Ground-state bootstrap of a Kerr oscillator with one- and four-photon driving

A bosonic mode a has, with no cut-off on the number of quanta,
  H = a†²a² + 2a†a − (a† + a) − 0.25(a†⁴ + a⁴).
Bound its lowest eigenvalue E₀ on both sides.

Bounds, including derived ones, are rounded outwards (lower ones down, upper ones up). Widths and growth factors come from the printed numbers, and keep two significant digits.

Means are taken in a ground state, averaged over complex conjugation, so they are real. The equation of motion is
  [a, H] = −a†³ + 2a†a² + 2a − 1
For y(m, n) = ⟨a†ᵐaⁿ⟩, stationarity is the recursion
  n y(m + 3, n − 1) + 2(m − n) y(m + 1, n + 1) − m y(m − 1, n + 3) + 1.5n(n − 1) y(m + 2, n − 2) + (m − n)(m + n + 1) y(m, n) − 1.5m(m − 1) y(m − 2, n + 2) + n y(m, n − 1) − m y(m − 1, n) + n(n − 2)(n − 1) y(m + 1, n − 3) − m(m − 2)(m − 1) y(m − 3, n + 1) + 0.25n(n − 3)(n − 2)(n − 1) y(m, n − 4) − 0.25m(m − 3)(m − 2)(m − 1) y(m − 4, n) = 0
Some of its first cases, as ⟨[O, H]⟩ = 0, are
  O = a: −⟨a³⟩ + 2⟨a†a²⟩ + 2⟨a⟩ − 1 = 0
  O = a²: 2⟨a†a³⟩ + 3⟨a²⟩ − 2⟨a⟩ = 0
  O = a†a²: ⟨a⁵⟩ − 2⟨a†a⁴⟩ + 2⟨a†²a³⟩ − 3⟨a³⟩ + 4⟨a†a²⟩ + ⟨a²⟩ − 2⟨a†a⟩ = 0
  O = a³: 6⟨a†a⁴⟩ − 3⟨a†²a³⟩ + 12⟨a³⟩ − 9⟨a†a²⟩ − 3⟨a²⟩ − 6⟨a⟩ = 0
No operator lowers the ground energy, so ⟨O†[H, O]⟩ ≥ 0:
  O = a: ⟨a⁴⟩ − 2⟨a†²a²⟩ − 2⟨a†a⟩ + ⟨a⟩ ≥ 0
  O = a†: −⟨a⁴⟩ + 2⟨a†²a²⟩ + 6⟨a†a⟩ − ⟨a⟩ + 2 ≥ 0
  O = a†a: 4⟨a⁴⟩ + ⟨a⟩ ≥ 0
  O = a²: 2⟨a†a⁵⟩ − 4⟨a†³a³⟩ + 3⟨a⁴⟩ − 6⟨a†²a²⟩ + 2⟨a†a²⟩ ≥ 0
  O = a†²: −2⟨a†a⁵⟩ + 4⟨a†³a³⟩ − 7⟨a⁴⟩ + 30⟨a†²a²⟩ − 2⟨a†a²⟩ + 48⟨a†a⟩ − 4⟨a⟩ + 12 ≥ 0

For a short certificate, H equals −0.64 + v†Gv, where the positive pivots of G's Gaussian elimination show that it is a sum of squares:
  v = (a², a†², a, a†, 1), G = [0.92525, −0.25, 0.03942, 0.1193, −0.2292; −0.25, 0.07475, −0.1193, −0.03942, 0.1156; 0.03942, −0.1193, 1.67809, 0.1136, −0.8378; 0.1193, −0.03942, 0.1136, 0.02291, −0.08336; −0.2292, 0.1156, −0.8378, −0.08336, 0.46759], pivots ≈ 0.93, 0.0072, 0.037, 3.6×10⁻⁴, 0.0017
So E₀ ≥ −0.64.

By themselves, squares O†O with O above degree 2 add nothing, since their leading terms can't cancel. They count in the rows that impose both ⟨O†O⟩ ≥ 0 and ⟨O†[H, O]⟩ ≥ 0. The table has the least and greatest ⟨H⟩ that the constraints allow, for all O up to a degree, from exactly checked semidefinite duals. The width between them is relative to 0.134, the best upper bound's gain over the best coherent state, whose energy is about −0.475.

constraints | free moments | lower | upper | width | seconds
squares only | 8 | −0.631 | none | — | 0.01
both, degree 2 | 9 | −0.631 | −0.393 | 1.8 | 0.03
both, degree 3 | 12 | −0.60919 | −0.581 | 0.21 | 0.05
both, degree 4 | 15 | −0.60863550 | −0.6086260 | 7.1×10⁻⁵ | 0.1
both, degree 5 | 18 | −0.608634580 | −0.608634576 | 3.0×10⁻⁸ | 0.2

A trial state with 70 oscillator states gives E₀ ≤ −0.608634578. With constraints left out at degree 4, each bound's distance from the opposite end of the best interval, [−0.608634580, −0.608634578], grows by the factor in brackets:

restriction | lower | upper
O above degree 2 only annihilates | −0.6177 (×9800) | −0.480 (×15000)
O above degree 2 has at most one creation operator | −0.6126 (×4300) | −0.482 (×15000)
⟨O†[H, O]⟩ ≥ 0 only to degree 3, stationarity kept | −0.6086358 (×1.3) | −0.608612 (×2.6)
⟨O†O⟩ only to degree 3 | −0.60883 (×210) | −0.6023 (×740)

With ⟨H⟩ at most the trial state's energy, the constraints bound other means, beside uncertified values.

mean of | certified at degree 4 | an optimum with squares only
a†a | [0.27071, 0.27072] | 0.23
a†²a² | [0.16210, 0.16213] | 0.22
a† + a | [0.98986, 0.98988] | 0.95
a†² + a² | [0.44777, 0.44779] | 0.47

The best coherent state, rounded to a = 0.5, gives E₀ ≤ −0.468. On the Fock states |0⟩, |1⟩, |2⟩, |4⟩, |5⟩,
  H = [0, −1, 0, −0.5√6, 0; −1, 2, −√2, 0, −0.5√30; 0, −√2, 6, 0, 0; −0.5√6, 0, 0, 20, −√5; 0, −0.5√30, 0, −√5, 30],
and the vector (1, 0.5, 0.11, 0.06, 0.05) gives E₀ ≤ −0.578. The ratio ⟨a†²a²⟩/⟨a†a⟩² is in [2.2117, 2.2124], so the quanta are bunched.